3-state Potts model on the square lattice, with J₁, J₂, J₃ and J₄

The infinite square lattice consists of the integer points (x, y), with metric R² = x² + y². Each site has one of 3 colours s, and H = Σ J δ(sᵢ, sⱼ), counting each pair once, with couplings labelled by symmetry class.

class | R² | example | pairs per site
1 | 1 | (0,0) to (1,0) | 2
2 | 2 | (0,0) to (1,1) | 2
3 | 4 | (0,0) to (2,0) | 2
4 | 5 | (0,0) to (2,1) | 4

Bound the ground-state energy per site, E₀, for (J₁, J₂, J₃, J₄) = (−10, −5, 4, 2), (20, −3, 3, −20), (−5, 4, 2, −1), (4, 3, −2, −2), (6, 5, 4, 6) and (4, 2, −4, −1).

With spatial averages P = ⟨δ(sᵢ, sⱼ)⟩, the energy per site is E = 2J₁P₁ + 2J₂P₂ + 2J₃P₃ + 4J₄P₄. An inequality that holds in every state of a small cluster can be averaged over all the cluster's symmetry images. That makes it a linear constraint on these moments in any configuration, periodic or not. Below, a, b, c, … are the values on a cluster's sites, in order, and brackets give the classes of their pairs. Each step adds a constraint that the last optimum violates, and minimizes E again. The steps were picked from a wider search, with the final certificate known.

For (−10, −5, 4, 2), E = −20P₁ − 10P₂ + 8P₃ + 8P₄. Term by term, E ≥ −30 at the moments (P₁, P₂, P₃, P₄) = (1, 1, 0, 0).
On the straight row a (0,0), b (1,0), c (2,0) [ab, bc in class 1; ac in 3], weights 1, −1, 1 give ⟨Σ N²⟩ = 3 − 4P₁ + 2P₃ ≥ 1, or L₁ = 1 − 2P₁ + P₃ ≥ 0. Here N is the total weight of the sites of one colour, and 3 integers with a given sum have the least Σ N² when as equal as possible. It was −1 at the last optimum; now linear programming gives E ≥ −22 at (1, 1, 1, 0).
On the triangle a (0,0), b (1,0), c (2,1) [ab in 1; bc in 2; ac in 4], weights 1, −1, 1 give ⟨Σ N²⟩ = 3 − 2P₁ − 2P₂ + 2P₄ ≥ 1, or L₂ = 1 − P₁ − P₂ + P₄ ≥ 0. It was −1; now E ≥ −16 at (1/2, 1, 0, 1/2).
On (0,0), (2,0), (1,1) [ac, bc in 2; ab in 3], weights 1, 1, −1 give ⟨Σ N²⟩ = 3 − 4P₂ + 2P₃ ≥ 1, or L₃ = 1 − 2P₂ + P₃ ≥ 0. It was −1; now E ≥ −15 at (1/2, 1/2, 0, 0).
On a (0,−1), b (1,0), c (2,0), d (0,1) [bc in 1; ab, bd in 2; ad in 3; ac, cd in 4], weights 1, −1, 1, 1 give ⟨Σ N²⟩ = 4 − 2P₁ − 4P₂ + 2P₃ + 4P₄ ≥ 1+1, or L₄ = 1 − P₁ − 2P₂ + P₃ + 2P₄ ≥ 0. It was −1/2; now E ≥ −44/3 at (2/3, 2/3, 1/3, 1/3).
The certificate is E + 44/3 = (19/3)L₁ + (20/3)L₂ + L₃ + (2/3)L₄, in which no term is negative. From above, a search of periodic cells suggests colour 1 where x − y ≡ 0, 1, 2 mod 6; otherwise colour 2 (6-site cell). Per cell 8 of 12, 8 of 12, 4 of 12 and 8 of 24 pairs are alike, which matches the optimum, so E₀ = −44/3.
Relative to the ordering energy (a uniformly random configuration’s energy minus this one’s), −14/3 + 44/3 = 10, the gap went 153%, 73%, 13%, 3.3%, 0, and dropping one constraint reopens it to 63% (L₁), 33% (L₂), 6.7% (L₃) or 3.3% (L₄). For general couplings the multipliers are (J₂ + 2J₃ − 2J₁ − 2J₄)/3 on L₁, (−4J₁ − 4J₂ − 8J₃ − 4J₄)/3 on L₂, −J₂ − 2J₄ on L₃ and (2J₁ + 2J₂ + 4J₃ + 8J₄)/3 on L₄. Varying J₄ alone, the proof holds for 7/4 ≤ J₄ ≤ 5/2. Below 7/4 the structure is beaten by colour 1 everywhere, with moments (1, 1, 1, 1).

For (20, −3, 3, −20), E = 40P₁ − 6P₂ + 6P₃ − 80P₄. With L₁ to L₄, E ≥ −83 at (0, 1/2, 0, 1).
On (0,0), (2,0), (1,2) [ab in 3; ac, bc in 4], weights 1, 1, −1 give ⟨Σ N²⟩ = 3 + 2P₃ − 4P₄ ≥ 1, or L₅ = 1 + P₃ − 2P₄ ≥ 0. It was −1; now E ≥ −80 at (0, 1, 1, 1).
On (0,0), (2,0), (0,1) [ac in 1; ab in 3; bc in 4], weights 1, −1, 1 give ⟨Σ N²⟩ = 3 + 2P₁ − 2P₃ − 2P₄ ≥ 1, or L₆ = 1 + P₁ − P₃ − P₄ ≥ 0. It was −1; now E ≥ −166/3 at (0, 2/3, 1/3, 2/3).
On the sites of L₂, weights 1, 1, −1 give ⟨Σ N²⟩ = 3 + 2P₁ − 2P₂ − 2P₄ ≥ 1, or L₇ = 1 + P₁ − P₂ − P₄ ≥ 0. It was −1/3; now E ≥ −160/3 at (0, 1/3, 1/3, 2/3).
On a (−1,−1), b (0,0), c (1,0), d (0,1) [bc, bd in 1; ab, cd in 2; ac, ad in 4], weights −1, 1, 1, 1 give ⟨Σ N²⟩ = 4 + 4P₁ − 4P₄ ≥ 1+1, or L₈ = 1 + 2P₁ − 2P₄ ≥ 0. It was −1/3; now E ≥ −50 at (1/4, 1/2, 1/2, 3/4).
The certificate is E + 50 = 20L₅ + 14L₆ + 6L₇ + 10L₈. Take colour 1 where 2x + y ≡ 0, 1 mod 4; otherwise colour 2 (4-site cell). Per cell 2 of 8, 4 of 8, 4 of 8 and 12 of 16 pairs are alike, which matches the optimum, so E₀ = −50.
Relative to the ordering energy, −40/3 + 50 = 110/3, the gap went 90%, 82%, 15%, 9.1%, 0, and dropping one constraint reopens it to 35% (L₅), 19% (L₆), 4.1% (L₇) or 9.1% (L₈). The simpler choice of colour 1 where x − y ≡ 0 mod 3; colour 2 for 2; otherwise colour 3 (3-site cell) has moments (0, 1/2, 0, 1/2), so the certificate's nonzero term is L₆ = 1/2, and it lies 14·(1/2) = 7 above the lower bound.

For (−5, 4, 2, −1), E = −10P₁ + 8P₂ + 4P₃ − 4P₄. With L₁ to L₈, E ≥ −10 at (1, 0, 1, 1).
On (0,0), (1,0), (0,1) [ab, ac in 1; bc in 2], weights −1, 1, 1 give ⟨Σ N²⟩ = 3 − 4P₁ + 2P₂ ≥ 1, or L₉ = 1 − 2P₁ + P₂ ≥ 0. It was −1; now E ≥ −7 at (1/2, 0, 0, 1/2).
On a (−1,0), b (0,0), c (1,0), d (0,1) [ab, bc, bd in 1; ad, cd in 2; ac in 3], weights 1, −1, 1, 1 give ⟨Σ N²⟩ = 4 − 6P₁ + 4P₂ + 2P₃ ≥ 1+1, or L₁₀ = 1 − 3P₁ + 2P₂ + P₃ ≥ 0. It was −1/2; now E ≥ −6 at (1/2, 0, 1/2, 3/4).
On (0,0), (2,1), (1,2) [bc in 2; ab, ac in 4], weights −1, 1, 1 give ⟨Σ N²⟩ = 3 + 2P₂ − 4P₄ ≥ 1, or L₁₁ = 1 + P₂ − 2P₄ ≥ 0. It was −1/2; now E ≥ −16/3 at (2/3, 1/3, 1/3, 2/3).
On a (0,0), b (1,0), c (2,0), d (0,1), e (1,1), f (2,1), g (1,2) [ab, ad, bc, be, cf, de, ef, eg in 1; ae, bd, bf, ce, dg, fg in 2; ac, bg, df in 3; af, ag, cd, cg in 4], weights −1, 1, −1, 1, −1, 1, 1 give ⟨Σ N²⟩ = 7 − 16P₁ + 12P₂ + 6P₃ − 8P₄ ≥ 1, or L₁₂ = 3 − 8P₁ + 6P₂ + 3P₃ − 4P₄ ≥ 0. It was −2; now E ≥ −11/3 at (1/3, 0, 0, 1/12).
On the square a (0,−1), b (−1,0), c (1,0), d (0,1) [ab, ac, bd, cd in 2; ad, bc in 3], unit weights give ⟨Σ N²⟩ = 4 + 8P₂ + 4P₃ ≥ 4+1+1, or L₁₃ = −1 + 4P₂ + 2P₃ ≥ 0. It was −1; now E ≥ −7/2 at (1/2, 0, 1/2, 1/8).
The certificate is E + 7/2 = (2/3)L₁₀ + L₁₂ + (1/6)L₁₃. Take colour 1 where 3x + 2y ≡ 0, 1, 3, 10 mod 12; colour 2 for 6, 8, 9, 11; otherwise colour 3 (12-site cell). Per cell 12 of 24, 6 of 24, 0 of 24 and 6 of 48 pairs are alike, and the moments are (1/2, 1/4, 0, 1/8), so E₀ = −7/2.
Relative to the ordering energy, −2/3 + 7/2 = 17/6, the gap went 229%, 124%, 88%, 65%, 5.9%, 0, and dropping one constraint reopens it to 4.4% (L₁₀), 65% (L₁₂) or 5.9% (L₁₃). The simpler choice of colour 1 where y ≡ 0 mod 3; colour 2 for 1; otherwise colour 3 (3-site cell) has moments (1/2, 0, 1/2, 0), so the certificate's nonzero term is L₁₂ = 1/2, and it lies 1/2 above the lower bound.

For (4, 3, −2, −2), E = 8P₁ + 6P₂ − 4P₃ − 8P₄. With L₁ to L₁₃, E ≥ −6 at (0, 0, 1/2, 1/2).
On the square a (0,0), b (1,0), c (0,1), d (1,1) [ab, ac, bd, cd in 1; ad, bc in 2], unit weights give ⟨Σ N²⟩ = 4 + 8P₁ + 4P₂ ≥ 4+1+1, or L₁₄ = −1 + 4P₁ + 2P₂ ≥ 0. It was −1; now E ≥ −5 at (1/4, 0, 3/4, 1/2).
The certificate is E + 5 = 4L₆ + 2L₁₁ + L₁₄ + 2P₂. Take colour 1 where 2x + y ≡ 0 mod 4; colour 2 for 2; otherwise colour 3 (4-site cell). Per cell 2 of 8, 0 of 8, 6 of 8 and 8 of 16 pairs are alike, which matches the optimum, so E₀ = −5.
Relative to the ordering energy, 2/3 + 5 = 17/3, the gap went 18%, 0, and dropping one constraint reopens it to 26% (L₆), 13% (L₁₁) or 18% (L₁₄). As P₃ = 3/4 − L₆ + (1/2)L₁₁ + (1/4)L₁₄ − P₂, any configuration within ε of E₀ has 3/4 − (1/2)ε ≤ P₃ ≤ 3/4 + (1/4)ε.

For (6, 5, 4, 6), E = 12P₁ + 10P₂ + 8P₃ + 24P₄. With L₁ to L₁₄, E ≥ 4 at (1/8, 1/4, 0, 0).
On a (0,0), b (2,0), c (0,1), d (1,2) [ac in 1; cd in 2; ab in 3; ad, bc, bd in 4], unit weights give ⟨Σ N²⟩ = 4 + 2P₁ + 2P₂ + 2P₃ + 6P₄ ≥ 4+1+1, or L₁₅ = −1 + P₁ + P₂ + P₃ + 3P₄ ≥ 0. It was −5/8; now E ≥ 9 at (0, 1/2, 0, 1/6).
On a (−1,0), b (0,0), c (1,0), d (0,2) [ab, bc in 1; ac, bd in 3; ad, cd in 4], unit weights give ⟨Σ N²⟩ = 4 + 4P₁ + 4P₃ + 4P₄ ≥ 4+1+1, or L₁₆ = −1 + 2P₁ + 2P₃ + 2P₄ ≥ 0. It was −2/3, but (0, 1/2, 1/2, 0) still reaches 9.
On the sites of L₁₂, unit weights give ⟨Σ N²⟩ = 7 + 16P₁ + 12P₂ + 6P₃ + 8P₄ ≥ 9+4+4, or L₁₇ = −5 + 8P₁ + 6P₂ + 3P₃ + 4P₄ ≥ 0. It was −1/2; now E ≥ 47/5 at (1/10, 1/2, 2/5, 0).
On a (0,0), b (2,0), c (0,1), d (2,1), e (1,2), with [ab] for δ(a, b), add these lines, whose means follow the arrows:
  2([ac] + [bd]) → 4P₁
  [ce] + [de] → 2P₂
  2[ab] + [cd] → 3P₃
  2([ad] + [ae] + [bc] + [be]) → 8P₄
Over 3⁵ states the least sum is 3, so L₁₈ = −3 + 4P₁ + 2P₂ + 3P₃ + 8P₄ ≥ 0. It was −2/5; now E ≥ 19/2 at (1/4, 1/4, 1/2, 0).
On a (1,−1), b (0,0), c (1,0), d (2,0), e (−1,1), f (0,1), g (2,1), k (0,2), l (1,2), add:
  2([bc] + [bf] + [dg] + [kl]) + [ac] + [ef] → 10P₁
  [ab] + [ad] + [be] + [cf] + [cg] + [ek] + [fl] + [gl] → 8P₂
  2([cl] + [fg]) + [bd] + [bk] → 6P₃
  2([af] + [ag] + [bg] + [bl] + [ce] + [ck] + [df] + [el]) + [dl] + [gk] → 18P₄
Over 3⁹ states the least sum is 8, so L₁₉ = −4 + 5P₁ + 4P₂ + 3P₃ + 9P₄ ≥ 0. It was −1/4; now E ≥ 10 at (1/3, 1/3, 1/3, 0).
The certificate is E − 10 = 2L₁₅ + 2L₁₉. Take colour 1 where y ≡ 0 mod 3; colour 2 for 1; otherwise colour 3 (3-site cell). Per cell 3 of 6, 0 of 6, 3 of 6 and 0 of 12 pairs are alike, and the moments are (1/2, 0, 1/2, 0), so E₀ = 10.
Relative to the ordering energy, 18 − 10 = 8, the gap went 75%, 13%, 13%, 7.5%, 6.3%, 0, and dropping one constraint reopens it to 2.5% (L₁₅) or 6.3% (L₁₉). The simpler choice of colour 1 where x + y ≡ 0 mod 2; otherwise colour 2 (2-site √2×√2 cell) has moments (0, 1, 1, 0), so the certificate's nonzero terms are L₁₅ = 1 and L₁₉ = 3, and it lies 2·1 + 2·3 = 8 above the lower bound.

For (4, 2, −4, −1), E = 8P₁ + 4P₂ − 8P₃ − 4P₄. With L₁ to L₁₉, E ≥ −7 at (1/4, 0, 1, 1/4).
The certificate is E + 7 = 4L₆ + L₁₄ + 2P₂ + 4(1 − P₃). Take colour 1 at (0,0); colour 2 at (1,0); otherwise colour 3, with periods (2,0), (0,2) (4-site 2×2 cell). Per cell 2 of 8, 0 of 8, 8 of 8 and 4 of 16 pairs are alike, which matches the optimum, so E₀ = −7.
Relative to the ordering energy, 7, dropping one constraint reopens the gap to 21% (L₆) or 4.8% (L₁₄). For general couplings the multipliers are −4J₄ on L₆, (J₁ + 2J₄)/2 on L₁₄, 2J₂ − J₁ − 2J₄ on P₂ and 4J₄ − 2J₃ on (1 − P₃). Varying J₂ alone, the proof holds for J₂ ≥ 1. Below 1 the structure is beaten by colour 1 at (0,0); colour 2 at (1,1); otherwise colour 3, with periods (2,0), (0,2) (4-site 2×2 cell), with moments (0, 1/2, 1, 0).

The searches whose results were kept took 0.4 s.